Four electrons on a ring with a well

Four electrons (ħ = m = 1) move in the continuum on a ring of circumference 6, with −3 ≤ x ≤ 3, in the potential v(x) = −0.5χ[−0.25, 0.25], where χ is 1 on its interval and 0 elsewhere. They have the softened Coulomb repulsion w(r) = 0.5/√(r² + 0.25) along the chord r = (6/π)|sin(πΔx/6)|. E is the lowest singlet without flux. What does a flux Φ of half a quantum do?

Bounds, including those on w and one-electron levels, are rounded outwards (lower ones down, upper ones up). Gaps come from the printed numbers.

The lowest one-electron levels are:
Φ | orbital | free wavenumber | energy to first order in v | certified at least
0 | 1 | 0 | 0 − 0.042 | −0.052
0 | 2, 3 | ±(1/3)π | 0.548 − 0.042 ± 0.040 | 0.468, 0.546
0 | 4, 5 | ±(2/3)π | 2.193 − 0.042 ± 0.034 | 2.119, 2.185
½ | 1, 2 | ±(1/6)π | 0.137 − 0.042 ± 0.041 | 0.044, 0.136
½ | 3, 4 | ±(1/2)π | 1.234 − 0.042 ± 0.038 | 1.156, 1.229
Dropping w gives E ≥ −2 × 0.052 + 2 × 0.468 = 0.832, and w ≥ w(6/π) ≥ 0.253 for each of six pairs raises that to 2.350.

A preliminary trial state gives E ≤ 3.25. Bazley's inequality w ≥ P[P(w + c)⁻¹P]⁻¹P − c holds for any projection P and shift c > 0. If P keeps the orbital products with energy under the cutoff 3.25 + 6c, all others stay at or above 3.25, and a finite matrix gives the bound. Projected singly, the pairs in the orbitals (1,1,2,2), even or odd under exchange, would trade means for harmonic means:
pair | number | ⟨w⟩ | 1/⟨1/(w + 0.3)⟩ − 0.3
(1,1) even | 1 | 0.458 | 0.404
(1,2) odd | 3 | 0.447 − 0.141 ≈ 0.306 | 0.297
(1,2) even | 1 | 0.447 + 0.141 ≈ 0.588 | 0.527
(2,2) even | 1 | 0.486 | 0.416
First order is about 0.832 + 0.458 + 3 × 0.306 + 0.588 + 0.486 ≈ 3.282. The cutoff 5.05 keeps 33 singlets and gives 3.212. The best trial state's main configurations in the first eight orbitals have these uncertified weights.
orbitals | energy | in that matrix's lowest state | in the best trial state
(1,1,2,2) | −2 × 0.052 + 2 × 0.468 = 0.832 | 0.9612 | 0.9606
(1,1,3,3) | −2 × 0.052 + 2 × 0.546 = 0.988 | 0.0270 | 0.0248
(2,2,3,3) | 2 × 0.468 + 2 × 0.546 = 2.028 | 0.0059 | 0.0067
(1,2,3,5) | −0.052 + 0.468 + 0.546 + 2.185 = 3.147 | 0.0045 | 0.0051
(1,1,4,4) | −2 × 0.052 + 2 × 2.119 = 4.134 | 0.0003 | 0.0004
(1,1,5,5) | −2 × 0.052 + 2 × 2.185 = 4.266 | 0.0003 | 0.0004
(1,2,3,3) | −0.052 + 0.468 + 2 × 0.546 = 1.508 | 0.0003 | 0.0003
all others | – | 0.0005 | 0.0017

Rayleigh–Ritz gives upper bounds, and gaps are relative to w's effect, 2.41.
c | cutoff | states | lower | upper | gap | time
0.3 | 5.05 | 33 | 3.212 | 3.251 | 1.6% | 70 ms
1 | 9.25 | 114 | 3.2387 | 3.2449 | 0.26% | 0.11 s
2 | 15.25 | 322 | 3.2430 | 3.2442 | 0.050% | 0.19 s
5 | 33.25 | 1503 | 3.243916 | 3.244005 | 0.0037% | 2.4 s
So 3.243916 ≤ E ≤ 3.244005. The trial state has ⟨Σw⟩ ≈ 2.38 and largest natural occupations 1.981, 1.941, 0.070, 0.007.

The same method encloses the other states.
state | bound without w | main orbitals and weight | lower | upper | minus E
lowest triplet at Φ = 0 | 0.910 | (1,1,2,3), 99% | 3.23964 | 3.24001 | [−0.004365, −0.003906]
lowest quintet at Φ = 0 | 3.081 | (1,2,3,4), over 99% | 5.188545 | 5.188565 | [1.944540, 1.944649]
lowest singlet at Φ = ½ | 0.360 | (1,1,2,2), 99% | 2.749408 | 2.749484 | [−0.494597, −0.494432]
lowest triplet at Φ = ½ | 1.380 | (1,1,2,3), 98% | 3.71071 | 3.71109 | [0.466705, 0.467174]
lowest quintet at Φ = ½ | 2.565 | (1,2,3,4), over 99% | 4.675788 | 4.675807 | [1.431783, 1.431891]
The flux lowers the ground state by between 0.490156 and 0.490602. The ground state is a triplet at Φ = 0 and a singlet at Φ = ½.

Other repulsions give:
w | ground state at Φ = 0 | at Φ = ½ | shift
0.05/√(r² + 0.25) | singlet [1.07713, 1.07716] | singlet [0.60333, 0.60336] | [−0.47383, −0.47377]
0.125/√(r² + 0.25) | singlet [1.44238, 1.44244] | singlet [0.96435, 0.96440] | [−0.47809, −0.47798]
0.25/√(r² + 0.25) | singlet [2.04716, 2.04731] | singlet [1.56289, 1.56302] | [−0.48442, −0.48414]
0.75/√(r² + 0.25) | triplet [4.3865, 4.3881] | singlet [3.92263, 3.92326] | [−0.46547, −0.46324]